Glauber dynamics of the Ising antiferromagnet on the honeycomb lattice with a site on every edge

Every site of the honeycomb lattice with a site on every edge (each corner site has 3 neighbours; each edge site has 2 neighbours) has a spin + or −. A configuration's weight has a factor 1/2 per bond with equal spins. At rate 1 each site is redrawn given the rest. Bound the generator's least nonzero decay rate Δ, for all large periodic systems whose sides are multiples of 6 cells.

All bounds and ranges are rounded outwards (lower limits down, upper ones up). The percentage width comes from the printed bounds.

Dobrushin's bound. A one-site difference between two coupled copies heals at rate 1. It spreads to a neighbour no faster than its influence, the total variation by which it changes that neighbour's law. So Δ ≥ 1 − Σ influence. Throughout, outside neighbours are treated as independent, even if shared or adjacent, which only adds cases. A site's law, as one neighbour (the partner) changes, with one row for each value of its odds:
other neighbours | odds +:− without the partner | P(+) if the partner is +, − | influence
corner site:
++ | 1:4 | 1/9, 1/3 | 2/9
+− | 1:1 | 1/3, 2/3 | 1/3
−− | 4:1 | 2/3, 8/9 | 2/9
edge site:
+ | 1:2 | 1/5, 1/2 | 3/10
− | 2:1 | 1/2, 4/5 | 3/10
Here weighting corner and edge sites 7:6 multiplies each term by the neighbour's weight over the site's, and 1 − max((18/7)·0.3, (7/3)·1/3) gives Δ ≥ 2/9.

Pairs. Minus the generator is a sum H of projectors hₓ = 1 − (conditional average over site x), which commute unless adjacent, so H² ≥ H + Σ{h,h′} over bonds. Also {h,h′} ≥ −c(th + h′/t) for any t > 0, with c the two sites' maximal correlation given the rest. The largest distinct values:
their odds without each other | joint weights | c²
1:4, 1:2 | [[1,4], [8,8]] | 24²/(5·16·9·12) = 1/15
1:1, 1:2 | [[1,4], [2,2]] | 6²/(5·4·3·6) = 1/10
So c ≤ 0.3163. Then weighting corner and edge sites 11:9 multiplies each term by the neighbour's weight over the site's, and 1 − max((27/11)·0.3163, (22/9)·0.3163) gives Δ ≥ 0.223.

The coefficient of h may depend on the other sites, which h leaves alone. An exact check shows {h,h′} + ah + a′h′ ≥ 0 with these a, listed by the site's odds without its partner, for partner +, −:
corner site: 1:4 → 0.25, 0.17; 1:1 → 0.28, 0.28; 4:1 → 0.17, 0.25
edge site: 1:2 → 0.37, 0.37; 2:1 → 0.37, 0.37
Over its bonds, a site's a add up to 3·0.25 = 0.75 amid +++ (corner); 0.17 + 2·0.28 = 0.73 amid ++− (corner); 2·0.28 + 0.17 = 0.73 amid +−− (corner); 3·0.25 = 0.75 amid −−− (corner); 2·0.37 = 0.74 amid ++ (edge); 0.37 + 0.37 = 0.74 amid +− (edge); 2·0.37 = 0.74 amid −− (edge). The largest possible sum is 0.75, so Δ ≥ 0.25.

Clusters. A semidefinite program shares the products in H² among the bonds and the connected sets of k sites, so that each set's Σb{h,h′} + Σah is ≥ 0 for every boundary. Then Δ ≥ 1 − Σa, summed over the sets that contain a site.
k | shapes | boundary cases | Δ ≥ (each a constant) | Δ ≥ (each a depends on the neighbours) | unknowns in the latter | seconds
2 | 1 | 6 | 0.225 | 0.278 | 10 | 0.01
3 | 2 | 18 | 0.276 | 0.2930 | 33 | 0.03
4 | 2 | 22 | 0.2957 | 0.2957 | 48 | 0.08
5 | 3 | 37 | 0.2965 | 0.2965 | 80 | 0.9
Without the positive products of non-neighbours, k = 5 gives 0.286.

Upper bound. Δ ≤ ⟨H²⟩/⟨H⟩ for any test function. Take Σεₓuₓ, with u = 1, −1 on +, − and ε alternating in sign, of size 4:3 on corner and edge sites. With dₓ = hₓuₓ, the ratio is 1 + 2Σ_bonds Re(ε*ε′)⟨dd′⟩/Σ_sites |ε|²⟨d²⟩. Each average lies between its extremes over all boundary conditions of a surrounding patch:
patch | ⟨d²⟩ corner | ⟨d²⟩ edge | ⟨dd′⟩ | Δ ≤
5 sites (0.01 s) | 0.689 to 0.741 | 0.776 to 0.824 | 0.206 to 0.223 | 0.355
10 sites (0.01 s) | 0.716 to 0.73 | 0.795 to 0.805 | 0.214 to 0.22 | 0.317
14 sites (0.03 s) | 0.722 to 0.726 | 0.798 to 0.802 | 0.216 to 0.218 | 0.308
20 sites (0.5 s) | 0.723 to 0.725 | 0.7996 to 0.8004 | 0.217 to 0.2175 | 0.3027
Per cell, the last is 1 + (−144·0.217)/(32·0.725 + 27·0.8004). So 0.2965 ≤ Δ ≤ 0.3027, a width of 2.0% of the upper bound.